Eleven strictly correlated electrons in a dome-shaped cloud with a dome-shaped core

In continuous three-dimensional space, eleven electrons have a density ρ that is the sum of a part ∝ (1 − r²/4)³ for r < 2, holding 2, and a part ∝ (1 − r²/36)³ for r < 6, holding 9. Pairs at distance d repel with w = 1/d. V is the least mean repulsion of any plan, a joint distribution of the 11 positions with density ρ.

Bounds on V and on integrals are rounded outwards (lower ones down, upper ones up), and percentages come from the printed numbers unless stated otherwise. The tangent's constant term is rounded down.

For a closed-form bound, project each position stereographically to a unit vector X in four dimensions, with r = 2.1 on the equator. Then 1/d = cc′/|X − X′| for c² = 4.2/(4.41 + r²). By its tangent in |X − X′|² near 1.5², 1/|X − X′| is at least 0.7037 + 0.2963 X·X′. The pair sums are squares of Σc and ΣcX less self-terms, and a mean square is at least the squared mean. With ∫ρc ≥ 7.032, ∫ρc² ≤ 4.808 and |∫ρcX| ≥ 0.29, this gives V ≥ ½[0.7037(7.032² − 4.808) + 0.2963(0.29² − 4.808)] ≥ 15.0.

Upper bounds. The mean number N(r) within r is 1, 2, … at r = 0.896, 1.25, 1.64, 2.09, 2.47, 2.80, 3.12, 3.45, 3.82, 4.28. Cut ρ into 2200 thin shells of equal weight, deal them into 200 equally likely configurations, optimize each one's angles and rotate it at random. Placing electrons at N(r) = t, 1 + t, 2 + t, … for 0 < t < 1 gives V ≤ 15.7556, the zigzag t, 2 − t, 2 + t, 4 − t, 4 + t, … gives 15.7090, and annealing the deal gives 15.7004 (9 s).

Lower bounds. Suppose w ≥ g = u(r) + u(r′) + Σ_{l≤L} K_l(r, r′) P_l(cos θ) at all radii and mutual angles θ, where each kernel K_l is positive semidefinite. Summed over all pairs and self-pairs, its term is a sum of squared multipole moments, which average at least those of ρ (zero for l > 0). So V ≥ 10∫ρu + ½∬ρρK₀ − ½Σ∫ρK_l(r, r). A semidefinite program finds g in 20 radial splines, and interval arithmetic checks it everywhere, lowering it slightly where needed. Gaps to the best plan are relative to its repulsion:
L | unknowns | V ≥ | gap | time | g at r = r′ = 2.6
0 | 210 | 12.0183 | 23% | 5 s | 0.192
1 | 420 | 15.1270 | 3.7% | 7 s | 0.270 + 0.109 cos θ
2 | 630 | 15.5753 | 0.80% | 9 s | 0.294 + 0.148 cos θ + 0.046 P₂
3 | 840 | 15.6833 | 0.11% | 9 s | 0.308 + 0.172 cos θ + 0.074 P₂ + 0.021 P₃
4 | 1050 | 15.6834 | 0.11% | 12 s | 0.308 + 0.172 cos θ + 0.074 P₂ + 0.021 P₃
Terms of g under 0.0005 in size are left out.

So 15.6834 ≤ V ≤ 15.7004. What follows is uncertified. In the best plan, multipole fluctuations account for 6% of the unrounded gap (l = 1), 10% (l = 2) and 6% (l = 3). The rest is any other l, w − g on the plan's pairs, and discretization.

The bound's derivative approximates the Kantorovich potential v = δV/δρ; a trap −v would balance the repulsion. The last three columns are averages over the best plan, for an electron at r and for the count within r:
r | N(r) | ρ | v − v(4.9) | r² × outward force | distance to nearest neighbour | count's variance
0.49 | 0.20 | 0.39 | 2.61 | 0.11 | 1.7 | 0.16
0.73 | 0.60 | 0.32 | 2.48 | 0.34 | 1.6 | 0.24
1.1 | 1.57 | 0.19 | 2.21 | 0.93 | 1.7 | 0.36
1.5 | 2.68 | 0.087 | 1.90 | 1.79 | 1.8 | 0.33
2 | 3.78 | 0.046 | 1.51 | 2.99 | 2.1 | 0.17
2.5 | 5.10 | 0.037 | 1.16 | 4.22 | 2.3 | 0.70
2.8 | 5.99 | 0.031 | 0.964 | 4.87 | 2.5 | 0.90
3.2 | 7.24 | 0.024 | 0.731 | 5.64 | 2.8 | 0.64
3.5 | 8.13 | 0.019 | 0.573 | 6.14 | 3.0 | 0.30
3.9 | 9.20 | 0.013 | 0.384 | 6.72 | 3.3 | 0.87
4.5 | 10.35 | 0.0055 | 0.140 | 7.44 | 3.7 | 0.56
4.9 | 10.77 | 0.0024 | 0 | 7.82 | 4.0 | 0.21

How closely the rounded series for g follow w at r = r′ = 2.6:
θ | w | L = 1 | L = 2 | L = 4
15° | 1.473 | 0.375 | 0.478 | 0.558
30° | 0.743 | 0.364 | 0.451 | 0.510
45° | 0.503 | 0.347 | 0.410 | 0.444
60° | 0.385 | 0.325 | 0.362 | 0.376
75° | 0.316 | 0.298 | 0.314 | 0.316
90° | 0.272 | 0.270 | 0.271 | 0.271
105° | 0.242 | 0.242 | 0.237 | 0.241
120° | 0.222 | 0.216 | 0.214 | 0.222
150° | 0.199 | 0.176 | 0.195 | 0.198
180° | 0.192 | 0.161 | 0.192 | 0.189

Each program's dual is a relaxed pair distribution. In any plan 11 + 2⟨Σ_{i<j} P_l(cos θ)⟩ is a mean square, but these distributions need to keep it nonnegative only for l ≤ L:
l | L = 1 | L = 2 | L = 4 | plan
1 | 0.3 | 0.03 | 0.04 | 0.1
2 | −40 | 1.7 | 1.3 | 1.2
3 | 25 | −28 | 2.8 | 1.9
4 | 44 | 49 | 4 | 3
5 | −4 | −0.8 | 30 | 31
6 | −10 | 30 | 7 | 10

Some of the plan's configurations, as radii and angles from the outermost, with their repulsion before rounding:
5.2 at 0°, 4.3 at 111°, 4.3 at 112°, 2.8 at 71°, 2.4 at 131°, 2.4 at 132°, 2.0 at 63°, 2.0 at 62°, 1.8 at 55°, 1.2 at 139°, 0.38 at 65°: repulsion 15.6
4.2 at 0°, 4.0 at 120°, 4.0 at 84°, 3.1 at 118°, 2.8 at 76°, 2.8 at 74°, 2.6 at 147°, 1.6 at 59°, 1.4 at 52°, 1.3 at 138°, 0.56 at 94°: repulsion 15.7
4.9 at 0°, 3.8 at 88°, 3.5 at 84°, 3.4 at 102°, 3.0 at 133°, 2.6 at 147°, 2.5 at 71°, 1.8 at 60°, 1.3 at 38°, 1.1 at 131°, 0.68 at 96°: repulsion 15.7
4.0 at 0°, 3.8 at 86°, 3.5 at 79°, 3.3 at 78°, 3.3 at 133°, 3.2 at 130°, 2.2 at 137°, 1.7 at 63°, 1.6 at 60°, 0.89 at 59°, 0.78 at 145°: repulsion 15.8
3.9 at 0°, 3.8 at 86°, 3.4 at 78°, 3.4 at 78°, 3.3 at 132°, 3.3 at 131°, 2.2 at 137°, 1.6 at 62°, 1.6 at 61°, 0.86 at 59°, 0.80 at 145°: repulsion 15.8